Weighted Anderson clusters for the spin-(3/2, ½) Heisenberg bond-alternating chain

Each cell n ∈ ℤ has spins aₙ and bₙ of lengths 3/2 and ½ (ħ = 1), and

H = Σₙ [aₙ·bₙ − 1.5 bₙ·aₙ₊₁].

Bound the ground-state energy per cell, e, by sharing each coupling among its copies in a finite cluster, equally and then optimally.

Gaps and percentage ranges come from the printed, rounded bounds, and the ranges are rounded outwards (lower ends down, upper ends up).

If the translates of K add up to H, then e is at least K's lowest level. All bounds are verified and rounded outwards. On the consecutive sites b₁, a₂, b₂, equal shares give

K = a₂·b₂ − (3/2) b₁·a₂.

For total spin 3/2, with b₁ + a₂ of length 1 or 2, the matrix is [[5/2, √15/8], [√15/8, −9/4]]. The sectors of K begin at 0.625 for total spin ½ (1 multiplet), (1 − 2√94)/8 ≈ −2.299 for 3/2 (2) and −0.375 for 5/2 (1). So e ≥ −2.299.

On the consecutive sites a₁, b₁, a₂, b₂, a₃ (written a₁…a₃), equal shares give

K = (1/2) (a₁·b₁ + a₂·b₂) − (3/4) (b₁·a₂ + b₂·a₃).

The lowest sectors of K begin at −2.072 for total spin ½ (8 multiplets), −2.202 for 3/2 (13), −1.993 for 5/2 (12) and −1.662 for 7/2 (8). So e ≥ −2.202.

The lowest multiplet has ⟨a₁·b₁⟩ = −1.170 and ⟨a₂·b₂⟩ = −1.125; ⟨b₁·a₂⟩ = 0.692 and ⟨b₂·a₃⟩ = 0.714. To first order, moving part of a positive coupling to a copy with a higher mean, or of a negative coupling to a copy with a lower mean, raises the level. Optimizing and rounding gives

K = 0.4 a₁·b₁ + 0.6 a₂·b₂ − 0.8 b₁·a₂ − 0.7 b₂·a₃.

The lowest sectors of K begin at −2.076 for total spin ½, −2.1994 for 3/2, −1.993 for 5/2 and −1.669 for 7/2. So e ≥ −2.200.

Matrix-product states of bond dimension χ give e ≤ −2.093 (χ = 2), −2.141 (χ = 4), −2.155 (χ = 8), −2.158 (χ = 16) and −2.159 (χ = 32 to 48). For 8 of the 14 clusters tried, picked by their results, the table has the lower bound with equal shares, that level's total spin, and the bound with optimized shares. A gap is the distance to −2.159 as a fraction of |e| ≈ 2.159.

cluster | spins | states | equal shares | total spin | gap | optimized | gap | time
b₁a₂b₂ | 3 | 16 | −2.299 | 3/2 | 6.5% | −2.299 | 6.5% | 0.01 s
a₁…b₂ | 4 | 64 | −2.299 | 0 | 6.5% | −2.299 | 6.5% | 0.01 s
a₁…a₃ | 5 | 256 | −2.202 | 3/2 | 2.0% | −2.200 | 1.9% | 0.04 s
b₁…a₄ | 6 | 512 | −2.205 | 2 | 2.1% | −2.192 | 1.5% | 0.05 s
a₁…a₄ | 7 | 2048 | −2.201 | ½ | 1.9% | −2.189 | 1.4% | 0.2 s
b₁…a₅ | 8 | 4096 | −2.207 | 0 | 2.2% | −2.189 | 1.4% | 0.4 s
b₁…b₅ | 9 | 8192 | −2.215 | ½ | 2.6% | −2.184 | 1.2% | 0.6 s
a₁…a₅ | 9 | 16384 | −2.183 | 3/2 | 1.1% | −2.175 | 0.74% | 9 s

So −2.175 ≤ e ≤ −2.159. The lower bound comes from the row a₁…a₅, whose shares are listed below. The cluster b₁…b₅, which cuts a₁·b₁ on the left and b₅·a₆ on the right, leaves an optimized gap of 0.025, which is 1.6 times the 0.016 of a₁…a₅, which cuts b₀·a₁ on the left and a₅·b₅ on the right. On a₁…a₄ optimizing gains 0.012. With the rest kept equal, reweighting aₙ·bₙ alone recovers 55% of the unrounded gain; bₙ·aₙ₊₁ alone, 28% (separate gains need not add up).

On a₁…a₅, the rounded shares below, listed from left to right, prove e ≥ −2.175. At the optimum, some state of the lowest level gives all copies of a term one mean. The means are uncertified.

term | copies' means at equal shares | new shares | common mean at the optimum | trial state
aₙ·bₙ | −1.18, −1.12, −1.12, −1.13 | 0.11, 0.32, 0.37, 0.2 | −1.133 | −1.126
bₙ·aₙ₊₁ | 0.70, 0.69, 0.69, 0.72 | −0.26, −0.52, −0.51, −0.21 | 0.694 | 0.689

The classical energy is −1.875, so fluctuations deepen it by 15.1 to 16.0%. Linear spin-wave theory gives −2.1200, above [−2.175, −2.159].

With coupling J on bₙ·aₙ₊₁, the cluster a₁…a₃ has these rounded best shares. The upper bounds use χ ≤ 16.

J | equal-share bound | shares of aₙ·bₙ | bₙ·aₙ₊₁ | e ≥ | e ≤
−0.375 | −1.455 | 0.4, 0.6 | −0.2, −0.175 | −1.454 | −1.439
−0.75 | −1.691 | 0.4, 0.6 | −0.4, −0.35 | −1.689 | −1.662
−2.25 | −2.738 | 0.4, 0.6 | −1.3, −0.95 | −2.735 | −2.685
−3 | −3.284 | 0.4, 0.6 | −1.7, −1.3 | −3.281 | −3.226